Forces and potentials from energy bounds for ¹A₁, ³B₂ and ³A₁ in BeHe₂⁶⁺ (isosceles triangle with apex angle 120°, R = 1.5 bohr)

Two electrons move in the continuum around fixed nuclei: He(1) and He(2) are each a distance R from Be, at an angle of 120°, where R = 1.5. In atomic units Ĥ = h₁ + h₂ + 1/r₁₂, with h = −∇²/2 − 2/r_He(1) − 4/r_Be − 2/r_He(2). Energies omit the nuclear repulsion, 2·8/1.5 + 4/2.598 ≈ 12.206. The point group is C2v, with He(1) at (0, 1.30, −0.38), Be at (0, 0, 0.38) and He(2) at (0, −1.30, −0.38). In each of the sectors ¹A₁ (totally symmetric), ³B₂ (transforming like y) and ³A₁, the levels are E₀ ≤ E₁ ≤ …, with each multiplet counted once. What does an enclosure of E₀ prove about the exact state?

Bounds are rounded outwards (lower ones and ρ down, upper ones up), and the factor 2λ + 2c − s is rounded up. Relative widths come from the printed numbers.

Certified lower bounds on the levels of h include −10.681 (1a₁), −5.599 (1b₂), −5.562 (2a₁), −4.184 (3a₁), −3.663 (2b₂), −3.581 (4a₁) and −2.772 (3b₂). Their sums bound the levels of Ĥ, as the repulsion is positive. Bazley's projection, 1/r₁₂ ≥ (Q r₁₂ Q)⁻¹ with Q spanned by the pairs of 38 orbitals, restores part of it:

sector | some low configurations without repulsion | Bazley's E₀ ≥ | Bazley's E₁ ≥
¹A₁ | (1a₁)² −21.362, 1a₁ 2a₁ −16.243, 1a₁ 3a₁ −14.865 | −19.239 | −15.404
³B₂ | 1a₁ 1b₂ −16.280, 1a₁ 2b₂ −14.344, 1a₁ 3b₂ −13.453 | −15.511 | −13.524
³A₁ | 1a₁ 2a₁ −16.243, 1a₁ 3a₁ −14.865, 1a₁ 4a₁ −14.262 | −15.490 | −13.997

A normalized ψ of K correlated Gaussians has λ = ⟨Ĥ⟩ and r = (Ĥ − λ)ψ. Even with half its kinetic energy, h is certified to stay above −21. So with T the electrons' kinetic energy and any s > 0, Ĥ + c ≥ (T + s)/2 for c = 42 + s/2. Given ρ ≤ E₁ and μ ≥ ⟨r|(Ĥ + c)⁻¹|r⟩, the weighted Temple inequality bounds λ − E₀ by ε = μ(ρ + c)/(ρ − λ). Where Bazley's bound on E₀ is closer, ε is the distance to that. The part χ of ψ orthogonal to the exact state lies above ρ and has ⟨χ|Ĥ − E₀|χ⟩ ≤ ε, so ‖χ‖² ≤ b = ε/(ρ − λ) and ⟨χ|T|χ⟩ ≤ τ = 2ε + (2λ + 2c − s)b. By hydrogen's inequality ⟨χ|1/r|χ⟩ ≤ ‖χ‖‖∇χ‖, its 1/r₁₂ is at most √(bτ), and its Σ1/r over both electrons twice that. For an operator A ≥ 0, √⟨A⟩ obeys the triangle inequality, so the exact mean lies between the two values (√⟨ψ|A|ψ⟩ ± √⟨χ|A|χ⟩)², once the larger is divided by 1 − b. Each step is rounded outwards, with μ covering the rounding of λ, and each ± has one more unit in its last digit for the rounding of the root before it.

¹A₁ has ρ = −15.404, s = 10 and c = 47. Some smaller bases give:

K | λ | μ | ε | b | τ | √(T in ψ) ± √τ | exact T
16 | −19.0167 | 0.00533 | 0.0467 | 0.0130 | 0.692 | 3.681 ± 0.833 | [8, 21]
32 | −19.01876 | 0.000508 | 0.00445 | 0.00124 | 0.0660 | 3.681 ± 0.258 | [11.7, 15.6]
64 | −19.018955 | 3.81×10⁻⁵ | 0.000334 | 9.24×10⁻⁵ | 0.00492 | 3.6812 ± 0.0703 | [13.0, 14.1]

At K = 128 (18 s), λ = −19.0189693 and μ = 3.21×10⁻⁶. Rounding up, ε = 0.0000281, b = 0.0000281/3.6149693 = 7.78×10⁻⁶, τ = 2·0.0000281 + 45.97·7.78×10⁻⁶ = 0.000414 and √(bτ) = 5.68×10⁻⁵.

A | mean in ψ | its root ± √(bound in χ) | exact mean | relative width
T | 13.55110 | 3.6812 ± 0.0205 | [13.40, 13.71] | 2.3%
1/r₁₂ | 2.173488 | 1.47428 ± 0.00755 | [2.151, 2.196] | 2.1%
Σ1/r_He(1) | 1.35078 | 1.1622 ± 0.0108 | [1.325, 1.376] | 3.8%
Σ1/r_Be | 7.33511 | 2.7083 ± 0.0108 | [7.27, 7.40] | 1.8%

³B₂ has ρ = −13.524, s = 10 and c = 47. Some smaller bases give:

K | λ | μ | ε | b | τ | √(T in ψ) ± √τ | exact T
32 | −15.4945 | 0.00185 | 0.0165 | 0.00838 | 0.478 | 3.218 ± 0.693 | [6.3, 15.5]
64 | −15.49532 | 0.000174 | 0.00296 | 0.00151 | 0.0860 | 3.218 ± 0.295 | [8.5, 12.4]
128 | −15.495391 | 1.76×10⁻⁵ | 0.000299 | 0.000152 | 0.00866 | 3.2184 ± 0.0932 | [9.7, 11.0]

At K = 256 (68 s), λ = −15.4953978 and μ = 4.21×10⁻⁶. Rounding up, ε = 0.0000715, b = 0.0000715/1.9713978 = 3.63×10⁻⁵, τ = 2·0.0000715 + 53.01·3.63×10⁻⁵ = 0.00207 and √(bτ) = 0.000275.

A | mean in ψ | its root ± √(bound in χ) | exact mean | relative width
T | 10.35788 | 3.2184 ± 0.0456 | [10.06, 10.66] | 5.8%
1/r₁₂ | 0.74843 | 0.8651 ± 0.0167 | [0.719, 0.778] | 7.9%
Σ1/r_He(1) | 1.89685 | 1.3773 ± 0.0236 | [1.83, 1.97] | 7.4%
Σ1/r_Be | 4.75358 | 2.1803 ± 0.0236 | [4.65, 4.86] | 4.4%

³A₁ has ρ = −13.997, s = 10 and c = 47. Some smaller bases give:

K | λ | μ | ε | b | τ | √(T in ψ) ± √τ | exact T
32 | −15.4724 | 0.00272 | 0.0176 | 0.0120 | 0.672 | 3.263 ± 0.821 | [5, 17]
64 | −15.47362 | 0.000251 | 0.00561 | 0.00380 | 0.213 | 3.263 ± 0.463 | [7.8, 14.0]
128 | −15.473713 | 3.19×10⁻⁵ | 0.000713 | 0.000483 | 0.0271 | 3.263 ± 0.166 | [9.5, 11.8]

At K = 256 (72 s), λ = −15.473724 and μ = 5.66×10⁻⁶. Rounding up, ε = 0.000127, b = 0.000127/1.476724 = 8.61×10⁻⁵, τ = 2·0.000127 + 53.06·8.61×10⁻⁵ = 0.00483 and √(bτ) = 0.000645.

A | mean in ψ | its root ± √(bound in χ) | exact mean | relative width
T | 10.64766 | 3.2631 ± 0.0696 | [10.19, 11.11] | 8.6%
1/r₁₂ | 0.73700 | 0.8585 ± 0.0255 | [0.693, 0.782] | 12%
Σ1/r_He(1) | 1.86873 | 1.3670 ± 0.0361 | [1.77, 1.97] | 11%
Σ1/r_Be | 4.84587 | 2.2013 ± 0.0361 | [4.68, 5.01] | 6.8%

The total energy E is E₀ ∈ [λ − ε, λ] plus the centres' own [12.2062, 12.2063]. The virial theorem gives the force on a uniform stretch, −R dE/dR = E + ⟨T⟩:

state | E | E + ⟨T⟩ | dE/dR | the frame tends to
¹A₁ | [−6.8128, −6.8126] | [6.5872, 6.8974] | [−4.60, −4.39] | expand
³B₂ | [−3.2893, −3.2890] | [6.7707, 7.3710] | [−4.92, −4.51] | expand
³A₁ | [−3.2677, −3.2674] | [6.9223, 7.8426] | [−5.23, −4.61] | expand

The exact means are ordered (with overlapping ones in braces) as follows.
T: {³B₂, ³A₁} < ¹A₁
1/r₁₂: {³A₁, ³B₂} < ¹A₁
Σ1/r_He(1): ¹A₁ < {³A₁, ³B₂}
Σ1/r_Be: {³B₂, ³A₁} < ¹A₁